Two unequal rooms joined by one door

The hard box 0 < x < 5, 0 < y < 3 has a thin hard wall at x = 4, open for 0 < y < 1. Bound the lowest levels of the continuum −∇².

Bounds, including those on the lowest level's shift, are rounded outwards (lower ones down, upper ones up). Gaps, percentages and the shift come from the printed numbers.

Without the wall, the first levels are 34π²/225 = 1.491 and 61π²/225 = 2.676. With the door shut, the first is 25π²/144 = 1.71347299. At energy E, the mode sin qy with q = mπ/3 has κ = √(q² − E), and with unit value at the wall and zero at both ends, its slope drops there by D = κ(coth 4κ + coth κ).

Weinstein's method lowers the levels by relaxing ψ = 0 on the wall to the single condition ∫gψ dy = 0. Take g = 12 on (1, 1.25) and 5 on (1.25, 3), so that G = ∫g sin qy dy = [12 cos(q) − 7 cos(5q/4) − 5 cos(3q)]/q. At E = 1.69:

m | κ | D | G | G²/D ≤
1 | 0.77031i | −11.954 | 8.7741 | −6.440
2 | 1.642 | 3.412 | −2.358 | 1.630
3 | 2.860 | 5.739 | −0.653 | 0.075
4 | 3.982 | 7.967 | −3.462 | 1.505
5 | 5.072 | 10.14 | 0.809 | 0.065
6 | 6.147 | 12.29 | 1.114 | 0.101
7 | 7.214 | 14.43 | 2.423 | 0.407
8 | 8.276 | 16.55 | −0.895 | 0.049
9 | 9.335 | 18.67 | −1.268 | 0.087
10 | 10.39 | 20.78 | −1.629 | 0.128

The later terms add at most 0.299, for a total of at most −2.094. A negative total means that the constraint removes the one level below E, so λ₁ ≥ 1.69. From above, let ψ solve −∇²ψ = Eψ in each room. Across the door it is piecewise linear, with 0 at the ends and 1 at 0.5. Its transform is F = [4 sin(q/2) − 2 sin(q)]/q². At E = 1.71:

m | κ | D | F | F²D ≤
1 | 0.78318407i | −87.643 | 0.24434 | −5.232
2 | 1.636 | 3.401 | 0.395 | 0.531
3 | 2.8565 | 5.732 | 0.4053 | 0.942
4 | 3.9794 | 7.962 | 0.2961 | 0.699
5 | 5.070 | 10.14 | 0.136 | 0.188
7 | 7.213 | 14.43 | −0.0695 | 0.070
8 | 8.275 | 16.55 | −0.074 | 0.091
9 | 9.334 | 18.67 | −0.045 | 0.038
10 | 10.39 | 20.78 | −0.016 | 0.006
11 | 11.445 | 22.89 | −0.002 | 0.001

The modes that the table skips have F = 0. The later terms add at most 0.055, for a total of at most −2.611. This has the sign of ∫|∇ψ|² − Eψ², so λ₁ ≤ 1.71. With several functions of each kind the sums become matrices, whose negative eigenvalues count the levels. The first row below starts afresh, with a constant g on each piece of wall and a single hat function in each door, and later rows subdivide these, most finely near the wall's tips.

functions g, ψ | λ₁ | λ₂ | λ₃ | λ₄ | λ₁'s gap/shift | time
1, 1 | 1.688 to 1.707 | 3.41 to 3.54 | 4.76 to 4.98 | 5.64 to 6.50 | 183% | 80 ms
4, 2 | 1.7011 to 1.7046 | 3.505 to 3.522 | 4.960 to 4.972 | 6.348 to 6.438 | 34% | 0.1 s
7, 5 | 1.70266 to 1.70339 | 3.512 to 3.516 | 4.965 to 4.969 | 6.379 to 6.402 | 7.0% | 0.1 s
14, 12 | 1.703022 to 1.703083 | 3.513 to 3.515 | 4.967 to 4.968 | 6.389 to 6.392 | 0.59% | 0.2 s

The shift of λ₁ from the shut room is 0.01038 to 0.01046, and the table divides by the first. That is 4.7% of what removing the wall would give, with 33% of it open.